The two lowest ³D levels of O⁶⁺, with all forces screened at κ = 0.3

Two electrons move in continuous space around a fixed nucleus of charge 8. In atomic units,
H = p₁²/2 + p₂²/2 − 8exp(−0.3r₁)/r₁ − 8exp(−0.3r₂)/r₂ + exp(−0.3r₁₂)/r₁₂.
The ³D sector has L = 2, even parity and antisymmetry in the positions of 1 and 2. Its continuum starts at E∞, the screened 1s energy of O⁷⁺. Enclose its lowest levels E₁ ≤ E₂, relative to the binding energies Bₖ = E∞ − Eₖ, taking the bound on E₃ from a homotopy.

Bounds and the final ranges are rounded outwards (lower ends down, upper ends up), but Ritz values along the path to the nearest. Gaps, shortfalls and margins come from the printed numbers, unless stated otherwise.

The start. Dropping exp(−0.3r₁₂)/r₁₂ leaves H(0), two electrons in −8exp(−0.3r)/r. Counting nodes in interval arithmetic gives −29.665893773 ≤ E∞ ≤ −29.665893772. Every other orbital lies above −5.9, and twice that exceeds E∞, so below E∞ one electron stays in 1s. Screening raises a level by between 0 and 2.4:
orbital | Coulomb | screened ≥ | Coulomb + 2.4
3d | −3.5556 | −1.5762 | −1.1556
4d | −2.0000 | −0.3657 | 0.4000
5d | −1.2800 | −0.0191 | 1.1200
There is no 6d level below −0.006.
Adding E∞, the lowest ³D levels of H(0) are at least −31.2421 (1s3d), −30.0316 (1s4d), −29.6850 (1s5d) and −29.6719 (all the rest).

The homotopy. H(t) = H(0) + t exp(−0.3r₁₂)/r₁₂ increases with t, so a lower bound on a level holds for all later t. Each step picks a t at which level j is still under the known bound ρ on level j + 1, and bounds level j by Temple's inequality, Eⱼ ≥ ⟨H⟩ − σ²/(ρ − ⟨H⟩), for a function of 120 terms with variance σ². It starts from H(0)'s level 4, and rounds each bound down:
t | known | ⟨H(t)⟩ | σ² | new
0.25 | E₄ ≥ −29.6719 | −29.67420 | 5.05e-6 | E₃ ≥ −29.6764
So the index falls from 4 to 3.

The lowest Ritz values along the path, in the homotopy's space of 120 terms, with – for those above E∞:
t | E₁ | E₂ | E₃
0 | −31.2419 | −30.0315 | −29.6850
0.25 | −31.0974 | −29.9799 | −29.6742
0.5 | −30.9596 | −29.9321 | −29.6660
0.75 | −30.8287 | −29.8879 | –
1 | −30.7045 | −29.8475 | –

Temple and Lehmann. Take the bound on E₃ as ρ = −29.6764. No level lies between E₂ and ρ, so (H − E₂)(H + 29.6764) ≥ 0. Any ψ with ⟨H⟩ < −29.6764 and variance σ² then gives E₂ ≥ ⟨H⟩ − σ²/(−29.6764 − ⟨H⟩). Temple's bound uses the second Rayleigh–Ritz function, and Lehmann's the function that maximizes the right-hand side, among
ψ = [w₂²P(Ω) + w₁w₂P(Ω − 2) + w₁²P(Ω − 4)] exp(−8r₁ − 1.8r₂) + [w₂²P(Ω − 2) + w₁w₂P(Ω − 3)] exp(−8r₁ − 8r₂) − (1 ↔ 2),
where wⱼ = xⱼ + iyⱼ, and each P(n) is any polynomial of degree n in r₁, r₂, r₁₂ (absent for n < 0). The table gives the Ritz upper bound, that function's variance, the two lower bounds, and the gap from Lehmann to Ritz.
Ω | terms | Ritz | σ² | Temple | Lehmann | gap/B₂ | seconds
1 | 4 | −29.761 | 0.0647 | −30.53 | −30.51 | 4.1 | 0.07
2 | 12 | −29.821 | 0.0680 | −30.30 | −29.98 | 0.88 | 0.3
3 | 28 | −29.842 | 0.0219 | −29.98 | −29.863 | 0.12 | 0.5
4 | 57 | −29.8464 | 0.00748 | −29.891 | −29.8501 | 0.020 | 1
5 | 103 | −29.84731 | 0.00191 | −29.859 | −29.84792 | 0.0034 | 3
6 | 171 | −29.84748 | 4.43e-4 | −29.8501 | −29.84759 | 6.1e-4 | 6
At Ω = 2, by the unrounded values, Lehmann gives up about 0.0081 in ⟨H⟩ to cut σ² from 0.0680 to 0.0223. Interval arithmetic certifies −29.84759 ≤ E₂ ≤ −29.84748, and the upper bound gives the scale B₂ ≈ 0.1816.

A certificate of 9 terms:
ψ = (1 − 0.58r₂ + 0.014r₁₂ + 0.12r₂² + 0.032r₁² − 0.003r₁₂² − 0.049r₂³ − 0.018r₁²r₂) w₂² exp(−8r₁ − 1.8r₂) + (0.44r₁₂) w₂² exp(−8r₁ − 8r₂) − (1 ↔ 2)
has ⟨H⟩ ≈ −29.8381 and σ² ≈ 0.00571. Subtracting 0.00571/0.1617 gives E₂ ≥ −29.874, which is 0.15 B₂ short of the upper bound. Refitting without each term in turn, with unrounded coefficients, multiplies the shortfall by 19, 6.2, 1.3, 1.6, 1.2, 1.2, 4.1, 1.3, 1.2.

What mattered for E₂. With the space at Ω = 5 restricted in one way at a time, the unrounded bounds lie this far from the unrounded Ritz value at Ω = 6, in units of B₂:
restriction | terms | Ritz above | Lehmann below
full space | 103 | 9.4e-4 | 0.0024
without exp(−8r₁ − 8r₂) | 80 | 0.0018 | 0.014
no r₁₂ in P | 46 | 0.0012 | 0.088
even powers of r₁₂ in P | 65 | 9.8e-4 | 0.031
P linear in r₁₂ | 75 | 9.4e-4 | 0.0053
P quadratic in r₁₂ | 91 | 9.4e-4 | 0.0026
only the factor w₂² | 76 | 9.4e-4 | 0.0036

Level 1. The lower bound on E₂, rounded down, now serves as ρ = −29.848, with
ψ = [w₂²P(Ω) + w₁w₂P(Ω − 2) + w₁²P(Ω − 4)] exp(−8r₁ − 3r₂) + [w₂²P(Ω − 2) + w₁w₂P(Ω − 3)] exp(−8r₁ − 8r₂) − (1 ↔ 2).
Ω | terms | Ritz | σ² | Temple | Lehmann | gap/B₁ | seconds
0 | 1 | −30.393 | 0.9848 | −32.2 | −32.2 | 1.7 | 0.03
1 | 4 | −30.6594 | 0.2035 | −30.92 | −30.78 | 0.12 | 0.05
2 | 12 | −30.6993 | 0.0521 | −30.761 | −30.711 | 0.011 | 0.2
3 | 28 | −30.70404 | 0.00733 | −30.7127 | −30.7051 | 0.0010 | 0.3
4 | 57 | −30.704467 | 8.11e-4 | −30.70542 | −30.704565 | 9.4e-5 | 0.9
5 | 103 | −30.7044986 | 7.03e-5 | −30.704581 | −30.7045079 | 9.0e-6 | 2
6 | 171 | −30.70450079 | 5.77e-6 | −30.7045076 | −30.70450172 | 9.0e-7 | 4
At Ω = 2, by the unrounded values, Lehmann gives up about 0.0071 in ⟨H⟩ to cut σ² from 0.0521 to 0.0152. So −30.70450172 ≤ E₁ ≤ −30.70450079, and the upper bound gives the scale B₁ ≈ 1.039.

A certificate of 8 terms:
ψ = (1 + 0.88r₂ + 0.094r₁₂ − 0.14r₁r₂ + 0.14r₁r₁₂ − 0.026r₁₂² + 0.25r₂³) w₂² exp(−8r₁ − 3r₂) + (0.13) w₂² exp(−8r₁ − 8r₂) − (1 ↔ 2)
has ⟨H⟩ ≈ −30.70173 and σ² ≈ 0.00528. Subtracting 0.00528/0.85373 gives E₁ ≥ −30.7080, which is 0.0034 B₁ short of the upper bound. Refitted without each term in turn, the shortfall grows by factors of 60, 20, 2.5, 2.0, 2.1, 1.7, 16, 1.3.

Uncertified moments of three trial functions for E₁, where a cusp is the mean logarithmic slope of ψ at contact:
function | Ritz, Ω = 2 | Lehmann, Ω = 2 | Ritz, Ω = 6
⟨r₁⟩ = ⟨r₂⟩ | 0.8873 | 0.8494 | 0.9094
⟨r₁₂⟩ | 1.599 | 1.524 | 1.643
⟨1/r₁₂⟩ | 0.7324 | 0.7646 | 0.7212
cusp in r₁ (Kato's value: −8) | −7.998 | −7.999 | −8.000

What the starting level buys:
start at t = 0 | steps in t | E₃ ≥ | margin over E₂'s upper bound, in B₂
E₃ ≥ −29.685 | none | −29.685 | 0.89
E₄ ≥ −29.6719 | 0.25 | −29.6764 | 0.94

What follows. One unit of energy is about 27.211 eV, and the approximate values come from the lower ends. The last 2 columns show how far each lower bound falls short of the best upper one, divided by that level's scale.
k | Bₖ | ≈ Bₖ in eV | H(0) | Lehmann
1 | 1.03860701 to 1.03860795 | 28.3 | 0.52 | 9.0e-7
2 | 0.18158 to 0.18170 | 4.94 | 1.0 | 6.1e-4
Any third ³D level is bound by at most 0.011.